Ising model on the hcp lattice, with J₁, J₁′, J₂, J₃, J₄′ and J₅

The infinite hcp lattice consists of the integer points (x, y, z) with x − y ≡ 0 mod 3 for even z and x − y ≡ 1 mod 3 for odd z, with metric R² = x² + xy + y² + 2z². Each site has a spin σ = ±1, and H = Σ J σᵢσⱼ, counting each pair once, with couplings labelled by symmetry class.

class | R² | example | pairs per site
1 | 3 | (0,0,0) to (1,1,0), Δz = 0 | 3
1′ | 3 | (0,0,0) to (1,0,1), Δz = ±1 | 3
2 | 6 | (0,0,0) to (0,2,1) | 3
3 | 8 | (0,0,0) to (0,0,2) | 1
4′ | 9 | (0,0,0) to (3,0,0), Δz = 0 | 3
5 | 11 | (0,0,0) to (1,1,2) | 6

Bound the ground-state energy per site, E₀, for (J₁, J₁′, J₂, J₃, J₄′, J₅) = (8, −3, 1, 5, −2, 1), (10, 11, 4, −3, 3, −1), (−8, −5, −1, 5, 9, 3) and (3, 2, 1, −1, 1, −1).

With spatial averages C = ⟨σᵢσⱼ⟩, the energy per site is E = 3J₁C₁ + 3J₁′C₁′ + 3J₂C₂ + J₃C₃ + 3J₄′C₄′ + 6J₅C₅. An inequality that holds in every state of a small cluster can be averaged over all the cluster's symmetry images. That makes it a linear constraint on these moments in any configuration, periodic or not. Below, a, b, c, … are the values on a cluster's sites, in order, and brackets give the classes of their pairs. Each step adds a constraint that the last optimum violates, and minimizes E again. The steps were picked from a wider search, with the final certificate known.

For (8, −3, 1, 5, −2, 1), E = 24C₁ − 9C₁′ + 3C₂ + 5C₃ − 6C₄′ + 6C₅. Term by term, E ≥ −53 at the moments (C₁, C₁′, C₂, C₃, C₄′, C₅) = (−1, 1, −1, −1, 1, −1).
On the equilateral triangle a (0,0,0), b (1,1,0), c (−1,2,0) [all pairs in class 1], ⟨(a+b+c)²⟩ = 3 + 6C₁ ≥ 1, as the sum is odd, so L₁ = 1 + 3C₁ ≥ 0. It was −2 at the last optimum; now linear programming gives E ≥ −37 at (−1/3, 1, −1, −1, 1, −1).
On the triangle a (0,0,0), b (1,0,1), c (0,0,2) [ab, bc in class 1′; ac in 3], (a−b+c)² ≥ 1 gives L₂ = 1 − 2C₁′ + C₃ ≥ 0. It was −2; now E ≥ −28 at (−1/3, 0, −1, −1, 1, −1).
On (0,0,0), (−1,2,0), (1,1,2) [ab in 1; ac, bc in 5], (a+b+c)² ≥ 1 gives L₃ = 1 + C₁ + 2C₅ ≥ 0. It was −4/3; now E ≥ −24 at (−1/3, 0, −1, −1, 1, −1/3).
On (0,0,0), (3,0,0), (1,0,1) [ac in 1′; bc in 2; ab in 4′], (b+c−a)² ≥ 1 gives L₄ = 1 − C₁′ + C₂ − C₄′ ≥ 0. It was −1; now E ≥ −21 at (−1/3, 0, 0, −1, 1, −1/3).
On (0,0,0), (1,1,0), (0,0,2) [ab in 1; ac in 3; bc in 5], (a+b+c)² ≥ 1 gives L₅ = 1 + C₁ + C₃ + C₅ ≥ 0. It was −2/3; now E ≥ −59/3 at (−1/3, 1/3, 1/3, −1/3, 1, −1/3).
On a (0,0,0), b (1,1,0), c (−1,2,0), d (0,0,2), e (1,1,2) [ab, ac, bc, de in 1; ad, be in 3; ae, bd, cd, ce in 5], ⟨(a+b+c+d+e)²⟩ = 5 + 8C₁ + 4C₃ + 8C₅ ≥ 1, so L₆ = 1 + 2C₁ + C₃ + 2C₅ ≥ 0. It was −2/3; now E ≥ −55/3 at (−1/3, 2/3, 2/3, 1/3, 1, −1/3).
On a (0,0,0), b (1,0,1), c (−1,1,1), d (0,2,1), e (0,0,2) [bc, bd, cd in 1; ab, ac, be, ce in 1′; ad, de in 2; ae in 3], ⟨(b+c+d−a−e)²⟩ = 5 + 6C₁ − 8C₁′ − 4C₂ + 2C₃ ≥ 1, so L₇ = 2 + 3C₁ − 4C₁′ − 2C₂ + C₃ ≥ 0. It was −8/3; now E ≥ −17 at (−1/3, 0, 0, −1, 1, 1/3).
The certificate is E + 17 = (11/2)L₁ + (3/2)L₂ + 4L₄ + 3L₆ + (1/2)L₇ + 2(1 − C₄′), in which no term is negative. From above, a search of periodic cells suggests σ = −1 only where 4x + 3z ≡ 0, 1, 2, 3, 4, 11 mod 12 (12-site cell). Per cell 24 of 36, 18 of 36, 18 of 36, 12 of 12, 0 of 36 and 24 of 72 pairs are antiparallel, which matches the optimum, so E₀ = −17.
Relative to the ordering energy (a uniformly random configuration’s energy minus this one’s), 17, the gap went 212%, 118%, 65%, 41%, 24%, 16%, 7.8%, 0, and dropping one constraint reopens it to 59% (L₁), 37% (L₄), 7.8% (L₆) or 7.8% (L₇). Dropping just L₂ costs nothing. For general couplings the multipliers are (4J₁ + 3J₁′ + 3J₂ + 2J₃ − 14J₅)/4 on L₁, (3J₁′ + 3J₂ + 6J₃ − 18J₅)/4 on L₂, (3J₂ + 6J₅ − 3J₁′ − 2J₃)/2 on L₄, 3J₅ on L₆, (6J₅ − 3J₁′ − 3J₂ − 2J₃)/4 on L₇ and (3J₁′ − 3J₂ + 2J₃ − 6J₄′ − 6J₅)/2 on (1 − C₄′). Varying J₅ alone, the proof holds for 2/3 ≤ J₅ ≤ 4/3.

For (10, 11, 4, −3, 3, −1), E = 30C₁ + 33C₁′ + 12C₂ − 3C₃ + 9C₄′ − 6C₅. With L₁ to L₇, E ≥ −73 at (−1/3, −1, −1, 1, −1, 1).
On (0,0,0), (1,1,0), (1,0,1) [ab in 1; ac, bc in 1′], (a+b+c)² ≥ 1 gives L₈ = 1 + C₁ + 2C₁′ ≥ 0. It was −4/3; now E ≥ −51 at (−1/3, −1/3, −1, 1, −1, 1).
On (0,0,0), (1,1,0), (0,2,1) [ab in 1; bc in 1′; ac in 2], (a+b+c)² ≥ 1 gives L₉ = 1 + C₁ + C₁′ + C₂ ≥ 0. It was −2/3; now E ≥ −43 at (−1/3, −1/3, −1/3, 1, −1, 1).
On (0,0,0), (3,0,0), (0,3,0) [all pairs in class 4′], (a+b+c)² ≥ 1 gives L₁₀ = 1 + 3C₄′ ≥ 0. It was −2; now E ≥ −37 at (−1/3, −1/3, −1/3, 1, −1/3, 1).
On the sites of L₅, (a+b−c)² ≥ 1 gives L₁₁ = 1 + C₁ − C₃ − C₅ ≥ 0. It was −4/3; now E ≥ −33 at (−1/3, −1/3, −1/3, −1/3, −1/3, 1).
On the sites of L₃, (a+b−c)² ≥ 1 gives L₁₂ = 1 + C₁ − 2C₅ ≥ 0. It was −4/3; now E ≥ −31 at (−1/3, −1/3, −1/3, 1/3, −1/3, 1/3).
On a (0,0,0), b (1,1,0), c (−1,2,0), d (1,0,1), e (0,2,1) [ab, ac, bc, de in 1; ad, bd, be, ce in 1′; ae, cd in 2], ⟨(a+b+c+d+e)²⟩ = 5 + 8C₁ + 8C₁′ + 4C₂ ≥ 1, so L₁₃ = 1 + 2C₁ + 2C₁′ + C₂ ≥ 0. It was −2/3; now E ≥ −27 at (1, −1, −1, 1, −1/3, 1).
On the sites of L₄, (a+b+c)² ≥ 1 gives L₁₄ = 1 + C₁′ + C₂ + C₄′ ≥ 0. It was −4/3; now E ≥ −73/3 at (1/9, −5/9, −1/9, 5/9, −1/3, 5/9).
On the sites of L₆, ⟨(a+b+c−d−e)²⟩ = 5 + 8C₁ − 4C₃ − 8C₅ ≥ 1, so L₁₅ = 1 + 2C₁ − C₃ − 2C₅ ≥ 0. It was −4/9; now E ≥ −23 at (1/9, −5/9, −1/9, 1, −1/3, 1/9).
The certificate is E + 23 = 6L₈ + 2L₁₀ + 9L₁₃ + 3L₁₄ + 3L₁₅. Take σ = −1 only where x + y + 3z ≡ 0, 1, 2 mod 6 (12-site cell). Per cell 16 of 36, 28 of 36, 20 of 36, 0 of 12, 24 of 36 and 32 of 72 pairs are antiparallel, which matches the optimum, so E₀ = −23.
Relative to the ordering energy, 23, the gap went 217%, 122%, 87%, 61%, 43%, 35%, 17%, 5.8%, 0, and dropping one constraint reopens it to 17% (L₈), 17% (L₁₀), 26% (L₁₃), 17% (L₁₄) or 5.8% (L₁₅). The simpler choice of σ = −1 only where x − y ≡ 0, 3, 7, 10 mod 12 (8-site cell) has moments (1/3, −2/3, 0, 1, −1/3, 1/3), so the certificate's nonzero term is L₁₃ = 1/3, and it lies 9·(1/3) = 3 above the lower bound.

For (−8, −5, −1, 5, 9, 3), E = −24C₁ − 15C₁′ − 3C₂ + 5C₃ + 27C₄′ + 18C₅. With L₁ to L₁₅, E ≥ −64 at (1, 1, 1, 1, −1/3, −1).
On (0,0,0), (3,0,0), (1,1,0) [ac, bc in 1; ab in 4′], (a+b−c)² ≥ 1 gives L₁₆ = 1 − 2C₁ + C₄′ ≥ 0. It was −4/3; now E ≥ −39 at (1/3, 1, 0, 1, −1/3, −2/3).
On (0,0,0), (3,0,0), (1,1,2) [ab in 4′; ac, bc in 5], (a+b+c)² ≥ 1 gives L₁₇ = 1 + C₄′ + 2C₅ ≥ 0. It was −2/3; now E ≥ −33 at (1/3, 1, 0, 1, −1/3, −1/3).
On (0,0,0), (1,0,1), (1,1,2) [ab, bc in 1′; ac in 5], (a−b+c)² ≥ 1 gives L₁₈ = 1 − 2C₁′ + C₅ ≥ 0. It was −4/3; now E ≥ −95/3 at (1/3, 1/3, 2/3, −1/3, −1/3, −1/3).
On (0,0,0), (0,2,1), (0,0,2) [ab, bc in 2; ac in 3], (a−b+c)² ≥ 1 gives L₁₉ = 1 − 2C₂ + C₃ ≥ 0. It was −2/3; now E ≥ −92/3 at (1/3, 1/3, 1/3, −1/3, −1/3, −1/3).
On a (0,0,0), b (3,0,0), c (1,1,0), d (0,3,0), e (1,1,2) [ac, bc, cd in 1; ce in 3; ab, ad, bd in 4′; ae, be, de in 5], ⟨(a+b−c+d+e)²⟩ = 5 − 6C₁ − 2C₃ + 6C₄′ + 6C₅ ≥ 1, so L₂₀ = 2 − 3C₁ − C₃ + 3C₄′ + 3C₅ ≥ 0. It was −2/3; now E ≥ −28 at (1/3, 0, 0, −1, −1/3, −1/3).
The certificate is E + 28 = (15/2)L₂ + 2L₁₀ + 3L₁₆ + (3/2)L₁₉ + 6L₂₀ + 2(1 + C₃). Take σ = −1 only where x − y + 3z ≡ 0, 3, 7, 10 mod 12 (8-site cell). Per cell 8 of 24, 12 of 24, 12 of 24, 8 of 8, 16 of 24 and 32 of 48 pairs are antiparallel, which matches the optimum, so E₀ = −28.
Relative to the ordering energy, 28, the gap went 129%, 39%, 18%, 13%, 9.5%, 0, and dropping one constraint reopens it to 18% (L₂), 14% (L₁₀), 14% (L₁₆), 11% (L₁₉) or 9.5% (L₂₀). As C₁ = 1/3 + (1/6)L₁₀ − (1/2)L₁₆, any configuration within ε of E₀ has 1/3 − (1/6)ε ≤ C₁ ≤ 1/3 + (1/12)ε.

For (3, 2, 1, −1, 1, −1), E = 9C₁ + 6C₁′ + 3C₂ − C₃ + 3C₄′ − 6C₅. With L₁ to L₂₀, E ≥ −64/9 at (1/9, −5/9, −1/9, 1/9, −1/3, 5/9).
On the triangular bipyramid a (1,0,−1), b (2,−1,0), c (0,0,0), d (1,1,0), e (1,0,1) [bc, bd, cd in 1; ab, ac, ad, be, ce, de in 1′; ae in 3], ⟨(a+b+c+d+e)²⟩ = 5 + 6C₁ + 12C₁′ + 2C₃ ≥ 1, so L₂₁ = 2 + 3C₁ + 6C₁′ + C₃ ≥ 0. It was −8/9; now E ≥ −7 at (0, −1/3, −1/3, 0, −1/3, 1/2).
On a (2,−1,0), b (0,0,0), c (1,1,0), d (−1,2,0), e (1,0,1), f (0,0,2), g (1,1,2), add these lines, whose means follow the arrows:
  ab + ac + bc + bd + cd + fg → 6C₁
  ae + be + ce − (ef + eg) → C₁′
  de → C₂
  −(bf + cg) → −2C₃
  ad → C₄′
  −(af + ag + bg + cf + df + dg) → −6C₅
Over 2⁷ states the least sum is −3, so L₂₂ = 3 + 6C₁ + C₁′ + C₂ − 2C₃ + C₄′ − 6C₅ ≥ 0. It was −1; now E ≥ −32/5 at (−1/15, −1/5, −7/15, −3/5, −1/3, 7/15).
On a (1,0,−1), b (2,1,−1), c (0,2,−1), d (2,−1,0), e (0,0,0), f (3,0,0), g (1,1,0), k (−1,2,0), l (2,2,0), m (0,3,0), o (1,0,1), p (2,1,1), r (0,2,1), s (1,1,2), add:
  4(ab + ac + bc + df + dg + eg + ek + fg + gk + gl + gm + lm) + 2(de + fl + km + op + or + pr) → 60C₁
  4(ad + ae + ag + bf + bg + bl + cg + ck + cm + do + eo + fp + kr + lp + mr) + 2(go + gp + gr) − 2(os + ps + rs) → 60C₁′
  3(af + ak + bd + bm + ce + cl + dp + er + fo + ko + lr + mp) → 36C₂
  2(ao + bp + cr) − 2gs → 4C₃
  4(dk + dl + ef + em + fm + kl) → 24C₄′
  −2(ap + ar + bo + br + co + cp + ds + es + fs + ks + ls + ms) → −24C₅
Over 2¹⁴ states the least sum is −40, so L₂₃ = 10 + 15C₁ + 15C₁′ + 9C₂ + C₃ + 6C₄′ − 6C₅ ≥ 0. It was −18/5; now E ≥ −11/2 at (−1/3, −1/6, 0, 0, −1/3, 1/12).
The certificate is E + 11/2 = (1/4)L₁₀ + (1/4)L₂₁ + (3/4)L₂₂ + (1/4)L₂₃. Take σ = −1 only at (0,0,0), (0,3,0), (0,6,0), (1,0,1), (4,0,1), (0,3,2), (1,0,3), (4,0,3), with periods (1,1,2), (1,1,−2), (6,−6,0) (16-site cell). Per cell 20 of 48, 36 of 48, 28 of 48, 4 of 16, 32 of 48 and 32 of 96 pairs are antiparallel, and the moments are (1/6, −1/2, −1/6, 1/2, −1/3, 1/3), so E₀ = −11/2.
Relative to the ordering energy, 11/2, the gap went 29%, 27%, 16%, 0, and dropping one constraint reopens it to 9.1% (L₁₀), 6.0% (L₂₁), 9.1% (L₂₂) or 16% (L₂₃). The simpler choice of σ = −1 only where x + y + 3z ≡ 0, 1, 2 mod 6 (12-site cell) has moments (1/9, −5/9, −1/9, 1, −1/3, 1/9), so the certificate's nonzero term is L₂₃ = 2/3, and it lies (1/4)·(2/3) = 1/6 above the lower bound.

The searches whose results were kept took 2 s.